Anticommuting sets for the Majorana–Hubbard model on a graph of six sites and six bonds

The γᵢ are Hermitian, with γᵢγⱼ + γⱼγᵢ = 2δᵢⱼ, and act on 8 states, of both fermion parities. A string is a Hermitian product such as iγ₁γ₂, and squares to 1. Enclose the lowest eigenvalue E₀ of
  (a) H = −iγ₁γ₂ − iγ₂γ₃ − 2iγ₂γ₄ − 2iγ₂γ₅ − 2iγ₄γ₆ − 2iγ₅γ₆ − 2γ₂γ₄γ₅γ₆
  (b) H = iγ₁γ₂ + iγ₂γ₃ + iγ₂γ₄ + iγ₂γ₅ + iγ₄γ₆ + iγ₅γ₆ + 3γ₂γ₄γ₅γ₆
  (c) H = −2iγ₁γ₂ − 2iγ₂γ₃ − 2iγ₂γ₄ − 2iγ₂γ₅ − 2iγ₄γ₆ − 2iγ₅γ₆ + 3γ₂γ₄γ₅γ₆

Bounds are rounded outwards (lower ones down, upper ones up). Percentages come from the rounded numbers as printed.

(a) Giving each term its own lowest eigenvalue, E₀ ≥ −12. These terms anticommute:
  iγ₁γ₂ with iγ₂γ₃, iγ₂γ₄, iγ₂γ₅, γ₂γ₄γ₅γ₆
  iγ₂γ₃ with iγ₂γ₄, iγ₂γ₅, γ₂γ₄γ₅γ₆
  iγ₂γ₄ with iγ₂γ₅, iγ₄γ₆
  iγ₂γ₅ with iγ₅γ₆
  iγ₄γ₆ with iγ₅γ₆
A sum Σ aP of mutually anticommuting strings squares to Σ a², so it is at least −√(Σ a²). Splitting the terms into such groups,
  −iγ₁γ₂ − iγ₂γ₃ − 2iγ₂γ₄ − 2iγ₂γ₅ ≥ −√(1 + 1 + 4 + 4) = −√10
  −2iγ₄γ₆ − 2iγ₅γ₆ ≥ −√(4 + 4) = −2√2
  −2γ₂γ₄γ₅γ₆ ≥ −2
and E₀ ≥ −2 − 2√2 − √10 ≥ −7.9908.

Putting a = ⟨P⟩ gives Σ⟨P⟩² ≤ 1 on any such set. These inequalities can be added with weights, even where the sets overlap. The weighted sets
  4 × {iγ₁γ₂, iγ₂γ₃, iγ₂γ₄, iγ₂γ₅}
  4 × {iγ₄γ₆, iγ₅γ₆}
  3 × {iγ₁γ₂, iγ₂γ₃, γ₂γ₄γ₅γ₆}
add up to 7⟨iγ₁γ₂⟩² + 7⟨iγ₂γ₃⟩² + 4⟨iγ₂γ₄⟩² + 4⟨iγ₂γ₅⟩² + 4⟨iγ₄γ₆⟩² + 4⟨iγ₅γ₆⟩² + 3⟨γ₂γ₄γ₅γ₆⟩² ≤ 11. By Cauchy–Schwarz, with each squared coupling divided by its coefficient in that sum,
  ⟨H⟩² ≤ 11·(1/7 + 1/7 + 4/4 + 4/4 + 4/4 + 4/4 + 4/3) = 1298/21,
so E₀ ≥ −7.8620.

For an upper bound, start from the uniform mixture with iγ₂γ₅ = iγ₄γ₆ = 1. With c = cos θ and s = sin θ, U = exp(iθG/2) has U†PU = cP + i·sPG if P anticommutes with G. Apply U in turn for
  G = γ₁γ₄γ₅γ₆, c₁ = 24/25, s₁ = 7/25
  G = γ₃γ₄γ₅γ₆, c₂ = 24/25, s₂ = −7/25
Only products of the fixed strings have nonzero means in the starting state, so ⟨iγ₁γ₂⟩ = s₁ = 7/25, ⟨iγ₂γ₃⟩ = −c₁s₂ = 168/625, ⟨iγ₂γ₄⟩ = ⟨iγ₅γ₆⟩ = 0, ⟨iγ₂γ₅⟩ = ⟨γ₂γ₄γ₅γ₆⟩ = c₁c₂ = 576/625, ⟨iγ₄γ₆⟩ = 1. This gives ⟨H⟩ = −7/25 − 168/625 − 2·(576/625) − 2 − 2·(576/625) = −6.2352.

Hence −7.8620 ≤ E₀ ≤ −6.2352, a gap of 26% of the trial energy's depth below the spectrum's mean (at 0). Numerically (uncertified) E₀ ≈ −6.3157, so the lower bound has 95% of the slack.

(b) Term by term, E₀ ≥ −9. Grouping the terms,
  iγ₁γ₂ + iγ₂γ₃ + 3γ₂γ₄γ₅γ₆ ≥ −√(1 + 1 + 9) = −√11
  iγ₂γ₄ + iγ₂γ₅ ≥ −√(1 + 1) = −√2
  iγ₄γ₆ + iγ₅γ₆ ≥ −√(1 + 1) = −√2
and E₀ ≥ −2√2 − √11 ≥ −6.1451.

The weighted sets
  1 × {iγ₁γ₂, iγ₂γ₃, iγ₂γ₄, iγ₂γ₅}
  1 × {iγ₄γ₆, iγ₅γ₆}
  2 × {iγ₁γ₂, iγ₂γ₃, γ₂γ₄γ₅γ₆}
add up to 3⟨iγ₁γ₂⟩² + 3⟨iγ₂γ₃⟩² + ⟨iγ₂γ₄⟩² + ⟨iγ₂γ₅⟩² + ⟨iγ₄γ₆⟩² + ⟨iγ₅γ₆⟩² + 2⟨γ₂γ₄γ₅γ₆⟩² ≤ 4. By Cauchy–Schwarz,
  ⟨H⟩² ≤ 4·(1/3 + 1/3 + 1 + 1 + 1 + 1 + 9/2) = 110/3,
so E₀ ≥ −6.0554.

For an upper bound, start from the uniform mixture with iγ₂γ₄ = iγ₅γ₆ = −1. Apply U in turn for
  G = iγ₁γ₄, c₁ = 24/25, s₁ = 7/25
  G = iγ₃γ₄, c₂ = 24/25, s₂ = −7/25
Then ⟨iγ₁γ₂⟩ = −s₁ = −7/25, ⟨iγ₂γ₃⟩ = c₁s₂ = −168/625, ⟨iγ₂γ₄⟩ = ⟨γ₂γ₄γ₅γ₆⟩ = −c₁c₂ = −576/625, ⟨iγ₂γ₅⟩ = ⟨iγ₄γ₆⟩ = 0, ⟨iγ₅γ₆⟩ = −1. This gives ⟨H⟩ = −7/25 − 168/625 − 576/625 − 1 + 3·(−576/625) = −5.2352.

Hence −6.0554 ≤ E₀ ≤ −5.2352, a gap of 16% of the trial energy's depth below the spectrum's mean (at 0). Numerically E₀ ≈ −5.2582, so the lower bound has 97% of the slack.

(c) Term by term, E₀ ≥ −15. Grouping the terms,
  −2iγ₁γ₂ − 2iγ₂γ₃ + 3γ₂γ₄γ₅γ₆ ≥ −√(4 + 4 + 9) = −√17
  −2iγ₂γ₄ − 2iγ₂γ₅ ≥ −√(4 + 4) = −2√2
  −2iγ₄γ₆ − 2iγ₅γ₆ ≥ −√(4 + 4) = −2√2
and E₀ ≥ −4√2 − √17 ≥ −9.7800.

The weighted sets
  6 × {iγ₁γ₂, iγ₂γ₃, iγ₂γ₄, iγ₂γ₅}
  5 × {iγ₄γ₆, iγ₅γ₆}
  6 × {iγ₁γ₂, iγ₂γ₃, γ₂γ₄γ₅γ₆}
add up to 12⟨iγ₁γ₂⟩² + 12⟨iγ₂γ₃⟩² + 6⟨iγ₂γ₄⟩² + 6⟨iγ₂γ₅⟩² + 5⟨iγ₄γ₆⟩² + 5⟨iγ₅γ₆⟩² + 6⟨γ₂γ₄γ₅γ₆⟩² ≤ 17. By Cauchy–Schwarz,
  ⟨H⟩² ≤ 17·(4/12 + 4/12 + 4/6 + 4/6 + 4/5 + 4/5 + 9/6) = 867/10,
so E₀ ≥ −17√30/10 ≥ −9.3113.

For an upper bound, start from the uniform mixture with iγ₂γ₄ = iγ₅γ₆ = 1. Apply U in turn for
  G = γ₃γ₄γ₅γ₆, c₁ = 12/13, s₁ = 5/13
  G = γ₁γ₄γ₅γ₆, c₂ = 12/13, s₂ = −5/13
Then ⟨iγ₁γ₂⟩ = −c₁s₂ = 60/169, ⟨iγ₂γ₃⟩ = s₁ = 5/13, ⟨iγ₂γ₄⟩ = c₁c₂ = 144/169, ⟨iγ₂γ₅⟩ = ⟨iγ₄γ₆⟩ = 0, ⟨iγ₅γ₆⟩ = 1, ⟨γ₂γ₄γ₅γ₆⟩ = −c₁c₂ = −144/169. This gives ⟨H⟩ = −2·(60/169) − 2·(5/13) − 2·(144/169) − 2 + 3·(−144/169) = −1308/169 ≤ −7.7396.

Hence −9.3113 ≤ E₀ ≤ −7.7396, a gap of 20% of the trial energy's depth below the spectrum's mean (at 0). Numerically E₀ ≈ −7.8641, so the lower bound has 92% of the slack.